Density-matrix bounds for H₂SiF⁺ as the orbital space grows

The model geometry is planar C2v, with these bond lengths in Å: Si–F 1.57; each Si–H 1.47. Angle: H1–Si–H2 129°. H(M) is the Coulomb Hamiltonian of 10 electrons in the 5 highest filled orbitals of restricted Hartree–Fock/cc-pVDZ and the first M − 5 of their MP2 natural virtual orbitals, with 7 inner orbitals (5 a₁, 1 b₁, 1 b₂) kept full. This finite model is defined by its integrals in double precision, and its lower bounds say nothing about the continuum.

Orbitals (C2v labels; main atomic weights; outer means beyond the valence shells):
1 (a₁): σ(Si–F); F 2p 55%, Si 3s 28%
2 (b₂): mixed; F 2p 86%, Si 3p 11%
3 (b₁): F 2pπ
4 (a₁): σ(Si–H); F 2p 33%, H 1s 32%, Si 3s 20%
5 (b₂): σ(Si–H); H 1s 52%, Si 3p 34%
6 (a₁): partly outer
7 (b₁), 8 (b₂): partly outer F p
9 (a₁): σ*(Si–H); H 1s 40%, Si 3p 25%, non-valence 17%
10 (b₂), 11 (b₁): partly outer

E(M) is its lowest singlet eigenvalue, in millihartree (mEh) from the Hartree–Fock determinant Φ, at −389.2522 hartree. How tight are the lower bounds at M = 7, 8, 9 and 11, and does a bound for one space hold in the next?

Energy bounds are rounded outwards (lower ones down, upper ones up), and the tabulated MP2, CCSD and CCSD(T) energies towards E. The gaps and percentages that follow come from the printed numbers.

⟨H⟩ is linear in the one- and two-electron density matrices (the moments), so its minimum under conditions that every state obeys is a lower bound, here certified in interval arithmetic. The minimizing moments are called the optimum. With annihilators a, occupations n = a†a and their total N, ⟨B†B⟩ ≥ 0 for any linear combination B of monomials aa (D), a†a† (Q) or a†a (G). For aaa (T1) or a†aa (T2), the three-electron terms cancel in ⟨B†B + BB†⟩ ≥ 0. The moments are spin-invariant, and obey the sum rules ⟨X(N − 10)⟩ = ⟨XS_z⟩ = 0 for X = 1 or a†a.

The MP2 occupations of orbitals 6 to 11 are 0.023, 0.022, 0.020, 0.012, 0.0059, 0.0057. Full CI gives the trial states Ψ, which are numerically exact.
M | determinants | totally symmetric singlet functions | distinct moments | E ≤
7 | C(7,5)² = 441 | 60 | 209 | −46.7362
8 | C(8,5)² = 3,136 | 326 | 337 | −88.7910
9 | C(9,5)² = 15,876 | 1,408 | 534 | −104.077
11 | C(11,5)² = 213,444 | 15,512 | 1,081 | −125.749

Lower bounds, each with its gap over the correlation energy −E(M) and its seconds:
M | DQ | DQG | DQG+T1 | DQG+T1+T2
7 | −151.6 (224%, 0.04) | −47.520 (1.7%, 0.07) | −47.357 (1.3%, 0.2) | −46.8053 (0.15%, 1)
8 | −518 (483%, 0.1) | −91.32 (2.8%, 0.2) | −90.725 (2.2%, 0.6) | −88.9727 (0.20%, 2.0)
9 | −592 (469%, 0.2) | −111.88 (7.5%, 0.2) | −107.26 (3.1%, 0.6) | −104.334 (0.25%, 4.4)
11 | −1630 (1196%, 1.0) | −141.38 (12%, 1.2) | −131.77 (4.8%, 3.7) | −126.101 (0.28%, 26)

At M = 7 (moments are uncertified), the DQG optimum violates T1, for example on orbitals 1 [σ(Si–F)], 3 [F 2pπ], 4 [σ(Si–H)], 6 [partly outer] and 7 [partly outer F p]. Take B₁ = a₇↓a₇↑a₁↑, B₂ = a₇↓a₇↑a₄↑, B₃ = a₇↓a₆↑a₃↑ and B₄ = a₇↑a₆↓a₃↑ (braces are anticommutators).
rounded mean of | Ψ | DQG
{B₁†, B₁} = n₁↑n₇↑n₇↓ + (1−n₁↑)(1−n₇↑)(1−n₇↓) = 1 − n₁↑ − n₇↑ − n₇↓ + n₁↑n₇↑ + n₁↑n₇↓ + n₇↑n₇↓ | 0.00756 | 0.00746
{B₂†, B₂} = n₄↑n₇↑n₇↓ + (1−n₄↑)(1−n₇↑)(1−n₇↓) | 0.00710 | 0.00727
{B₃†, B₃} = n₃↑n₆↑n₇↓ + (1−n₃↑)(1−n₆↑)(1−n₇↓) | 0.00521 | 0.00538
{B₄†, B₄} = n₃↑n₆↓n₇↑ + (1−n₃↑)(1−n₆↓)(1−n₇↑) | 0.00018 | 0.00014
{B₁†, B₂} = [n₇↑n₇↓ − (1−n₇↑)(1−n₇↓)]a†₁↑a₄↑ = −(1 − n₇↑ − n₇↓)a†₁↑a₄↑ | −0.00191 | −0.00188
{B₁†, B₃} = [n₇↓ + (1−n₇↓)]a†₁↑a†₇↑a₆↑a₃↑ = a†₁↑a†₇↑a₆↑a₃↑ | −0.00520 | −0.00529
{B₁†, B₄} = −[n₇↑ + (1−n₇↑)]a†₁↑a†₇↓a₆↓a₃↑ = −a†₁↑a†₇↓a₆↓a₃↑ | 0.00107 | 0.00099
{B₂†, B₃} = [n₇↓ + (1−n₇↓)]a†₄↑a†₇↑a₆↑a₃↑ = a†₄↑a†₇↑a₆↑a₃↑ | 0.00451 | 0.00463
{B₂†, B₄} = −[n₇↑ + (1−n₇↑)]a†₄↑a†₇↓a₆↓a₃↑ = −a†₄↑a†₇↓a₆↓a₃↑ | −0.00063 | −0.00058
{B₃†, B₄} = [n₃↑ + (1−n₃↑)]a†₆↑a†₇↓a₇↑a₆↓ = a†₆↑a†₇↓a₇↑a₆↓ | −0.00092 | −0.00071
For B = 2B₁ − 2B₂ + 3B₃ − 4B₄, the last column gives ⟨B†B + BB†⟩ = 4×0.00746 + 4×0.00727 + 9×0.00538 + 16×0.00014 + 8×0.00188 − 12×0.00529 − 16×0.00099 − 12×0.00463 − 16×0.00058 + 24×0.00071 = −0.00250, against 0.00205 in Ψ. Alone, this 4×4 block gives E ≥ −47.514, closing 0.8% of the gap.

At M = 7, the DQG optimum violates T2, for example on orbitals 1 [σ(Si–F)], 3 [F 2pπ], 6 [partly outer] and 7 [partly outer F p]. Take B₁ = a†₆↓a₇↑a₁↑ and B₂ = a†₇↓a₇↑a₃↑.
rounded mean of | Ψ | DQG
{B₁†, B₁} = n₁↑(1−n₆↓)n₇↑ + (1−n₁↑)n₆↓(1−n₇↑) = n₆↓ − n₁↑n₆↓ + n₁↑n₇↑ − n₆↓n₇↑ | 0.00840 | 0.00813
{B₂†, B₂} = n₃↑n₇↑(1−n₇↓) + (1−n₃↑)(1−n₇↑)n₇↓ | 0.00018 | 0.00001
{B₁†, B₂} = −[n₇↑ + (1−n₇↑)]a†₁↑a†₇↓a₆↓a₃↑ = −a†₁↑a†₇↓a₆↓a₃↑ | 0.00107 | 0.00099
In the last column the cross term's size exceeds the Cauchy–Schwarz limit √(0.00813×0.00001) = 0.00029. For B = B₁ − 6B₂, ⟨B†B + BB†⟩ = 0.00813 + 36×0.00001 − 12×0.00099 = −0.00339, against 0.00204 in Ψ. Alone, this 2×2 block gives E ≥ −47.512, closing 1.0% of the gap.

At M = 8, the DQG optimum violates T1, for example on orbitals 1 [σ(Si–F)], 3 [F 2pπ] and 7 [partly outer F p]. Take B₁ = a₇↑a₁↓a₁↑ and B₂ = a₇↑a₃↓a₃↑.
rounded mean of | Ψ | DQG
{B₁†, B₁} = n₁↑n₁↓n₇↑ + (1−n₁↑)(1−n₁↓)(1−n₇↑) = 1 − n₁↑ − n₁↓ − n₇↑ + n₁↑n₁↓ + n₁↑n₇↑ + n₁↓n₇↑ | 0.01045 | 0.01056
{B₂†, B₂} = n₃↑n₃↓n₇↑ + (1−n₃↑)(1−n₃↓)(1−n₇↑) | 0.00038 | 0.00031
{B₁†, B₂} = [n₇↑ + (1−n₇↑)]a†₁↑a†₁↓a₃↓a₃↑ = a†₁↑a†₁↓a₃↓a₃↑ | 0.00124 | 0.00221
In the last column the cross term's size exceeds the Cauchy–Schwarz limit √(0.01056×0.00031) = 0.00181. For B = B₁ − 4B₂, ⟨B†B + BB†⟩ = 0.01056 + 16×0.00031 − 8×0.00221 = −0.00216, against 0.00661 in Ψ. Alone, this 2×2 block gains next to nothing.

At M = 8, the DQG optimum violates T2, for example on orbitals 2 [mixed], 5 [σ(Si–H)] and 7, 8 [partly outer F p]. Take B₁ = a†₇↓a₈↑a₅↑ and B₂ = a†₇↓a₈↑a₂↑.
rounded mean of | Ψ | DQG
{B₁†, B₁} = n₅↑(1−n₇↓)n₈↑ + (1−n₅↑)n₇↓(1−n₈↑) = n₇↓ − n₅↑n₇↓ + n₅↑n₈↑ − n₇↓n₈↑ | 0.0062 | 0.0056
{B₂†, B₂} = n₂↑(1−n₇↓)n₈↑ + (1−n₂↑)n₇↓(1−n₈↑) | 0.0013 | 0.0005
{B₁†, B₂} = [(1−n₇↓)n₈↑ − n₇↓(1−n₈↑)]a†₅↑a₂↑ = −(n₇↓ − n₈↑)a†₅↑a₂↑ | 0.0023 | 0.0024
In the last column the cross term's size exceeds the Cauchy–Schwarz limit √(0.0056×0.0005) = 0.0017. For B = B₁ − 2B₂, ⟨B†B + BB†⟩ = 0.0056 + 4×0.0005 − 4×0.0024 = −0.0020, against 0.0022 in Ψ. Alone, this 2×2 block gives E ≥ −91.30, closing 0.8% of the gap.

The best bounds enclose the fall in E at each step. The last two columns name the first trial state that lies below the smaller space's lower bound.
step | at least | at most | undercuts DQG | undercuts DQ
7 → 8 | −46.8053 − (−88.7910) = 41.9857 | −46.7362 − (−88.9727) = 42.2365 | M = 8 | none here
8 → 9 | −88.9727 − (−104.077) = 15.1043 | −88.7910 − (−104.334) = 15.543 | M = 9 | none here
9 → 11 | −104.334 − (−125.749) = 21.415 | −104.077 − (−126.101) = 22.024 | M = 11 | none here
So a bound does not carry over: the best one for M = 7, 8 or 9 is provably false in the next space.

Floating-point approximations, and the side of E(M) on which the bounds put them:
M | MP2 | CCSD | CCSD(T)
7 | −40.9 above | −46.12 above | −46.638 above
8 | −88.943 undecided | −87.21 above | −88.680 above
9 | −100.8 above | −102.48 above | −103.891 above
11 | −115.3 above | −124.02 above | −125.39 above
With all 30 virtual orbitals, MP2 gives −216.0.